Classical spins with pseudo-dipolar and single-ion terms on the bcc lattice, with J₁, P₁, J₂ and A

The infinite bcc lattice consists of the integer points (x, y, z) with all three coordinates even or all odd, with metric R² = x² + y² + z². Each site has a classical unit vector S in three dimensions, and each pair of class 1 has the energy J₁ S·S′ + P₁(n·S)(n·S′) and each pair of class 2 has the energy J₂ S·S′. For the separation (x, y, z) from S to S′, n is the shortest integer vector along it. Each site adds A S_z².

class | R² | example | pairs per site
1 | 3 | (0,0,0) to (1,1,1) | 4
2 | 4 | (0,0,0) to (2,0,0) | 3

Bound the ground-state energy per site, E₀, for (J₁, P₁, J₂, A) = (1, −1, −3, −2), (−2, 3, −3, −1), (3, 3, 2, 1) and (−2, 3, −2, 2).

Lower bounds given as decimals are rounded down. Gaps come from the printed bounds.

The Luttinger–Tisza method relaxes |S| = 1 on every site to ⟨|S|²⟩ = 1 on average. The energy is then a quadratic form in Fourier modes, so E₀ ≥ min λ(k), where λ is the lowest eigenvalue of Λ = ½ Σ M e^(ik·r), summed over the separations r, with M the matrix of a bond S·MS′ (and twice the single-ion matrix at r = 0). Here k·r = ux + vy + wz. The nonzero upper entries are
Λ(x,x) = Λ(y,y) = 4J₁ cos u cos v cos w + 4P₁ cos u cos v cos w + J₂(cos 2u + cos 2v + cos 2w)
Λ(x,y) = −4P₁ sin u sin v cos w
Λ(x,z) = −4P₁ sin u cos v sin w
Λ(y,z) = −4P₁ cos u sin v sin w
Λ(z,z) = 4J₁ cos u cos v cos w + 4P₁ cos u cos v cos w + J₂(cos 2u + cos 2v + cos 2w) + A

Symmetric points of the zone, with some exact eigenvalues, are:
k₁ = (0°, 0°, 0°): 4J₁ + 4P₁ + 3J₂ (×2), 4J₁ + 4P₁ + 3J₂ + A
k₂ = (180°, 0°, 0°): 3J₂ − 4J₁ − 4P₁ (×2), 3J₂ + A − 4J₁ − 4P₁
k₃ = (90°, 90°, 0°): −4P₁ − J₂, A − J₂, 4P₁ − J₂
k₄ = (90°, 0°, 90°): −J₂, and two more
k₅ = (90°, 90°, 90°): −3J₂ (×2), A − 3J₂

For (1, −1, −3, −2), the largest singular value of M is 2 in class 1 and 3 in class 2, and the single-ion term is at least −2, so term by term E₀ ≥ −4·2 − 3·3 − 2 = −19.
In floating point, λ = −11, −11, −1, −2.1231, 7 at the symmetric points. The least found is −11, at k₁ and k₂. A grid of N steps along each reciprocal period misses at most B(2π/N)²/8, where B sums bounds on Λ's second derivatives in those phases. With B = 30, the grids N = 8, 64, 8192 (refined only where needed, in interval arithmetic) each have the least λ = −11, and so prove E₀ ≥ −13.4, −11.037, −11.0001, in 0.2 s.
Parallel spins along (0,0,−1) have energies per site, coupling by coupling, of (4, −4, −9, −2) and E = −11. So −11.0001 ≤ E₀ ≤ −11. Relative to the size of the upper bound, the gaps were 73% (terms) and 0.00091% (Luttinger–Tisza, all from the grid and rounding).

For (−2, 3, −3, −1), the largest singular value of M is 7 in class 1 and 3 in class 2, and the single-ion term is at least −1, so term by term E₀ ≥ −4·7 − 3·3 − 1 = −38.
Here λ = −6, −14, −9, −9.5104, 8 at the symmetric points. The least found is −14, at k₂. With B = 60, the grids N = 8, 64, 8192 each have the least λ = −14, and so prove E₀ ≥ −18.7, −14.073, −14.0001, in 0.1 s.
Collinear spins with periods (2,0,0), (0,2,0), (0,0,2), pointing along [0,0,1] at (0,0,0); [0,0,−1] at (1,1,1), have energies (8, −12, −9, −1) and E = −14. So −14.0001 ≤ E₀ ≤ −14. The gaps were 171% (terms) and 0.00071% (Luttinger–Tisza, all from the grid and rounding).

For (3, 3, 2, 1), the largest singular value of M is 12 in class 1 and 2 in class 2, and the single-ion term is at least 0, so term by term E₀ ≥ −4·12 − 3·2 = −54.
Here λ = 30, −18, −14, −13.5104, −6 at the symmetric points. The least found is −18, at k₂. With B = 84, the grids N = 8, 64, 8192 each have the least λ = −18, and so prove E₀ ≥ −24.5, −18.11, −18.0001, in 0.3 s.
Collinear spins with periods (2,0,0), (0,2,0), (0,0,2), pointing along [0,−1,0] at (0,0,0); [0,1,0] at (1,1,1), have energies (−12, −12, 6, 0) and E = −18. So −18.0001 ≤ E₀ ≤ −18. The gaps were 200% (terms) and 0.00056% (Luttinger–Tisza, all from the grid and rounding).

For (−2, 3, −2, 2), the largest singular value of M is 7 in class 1 and 2 in class 2, and the single-ion term is at least 0, so term by term E₀ ≥ −4·7 − 3·2 = −34.
Here λ = −2, −10, −10, −9.0416, 6 at the symmetric points. The least found is −10, at k₂ and k₃. With B = 54, the grids N = 8, 64, 2048 each have the least λ = −10, and so prove E₀ ≥ −14.2, −10.066, −10.0001, in 9 s.
Collinear spins with periods (2,0,0), (0,2,0), (0,0,2), pointing along [0,−1,0] at (0,0,0); [0,1,0] at (1,1,1), have energies (8, −12, −6, 0) and E = −10. So −10.0001 ≤ E₀ ≤ −10. The gaps were 240% (terms) and 0.0010% (Luttinger–Tisza, all from the grid and rounding).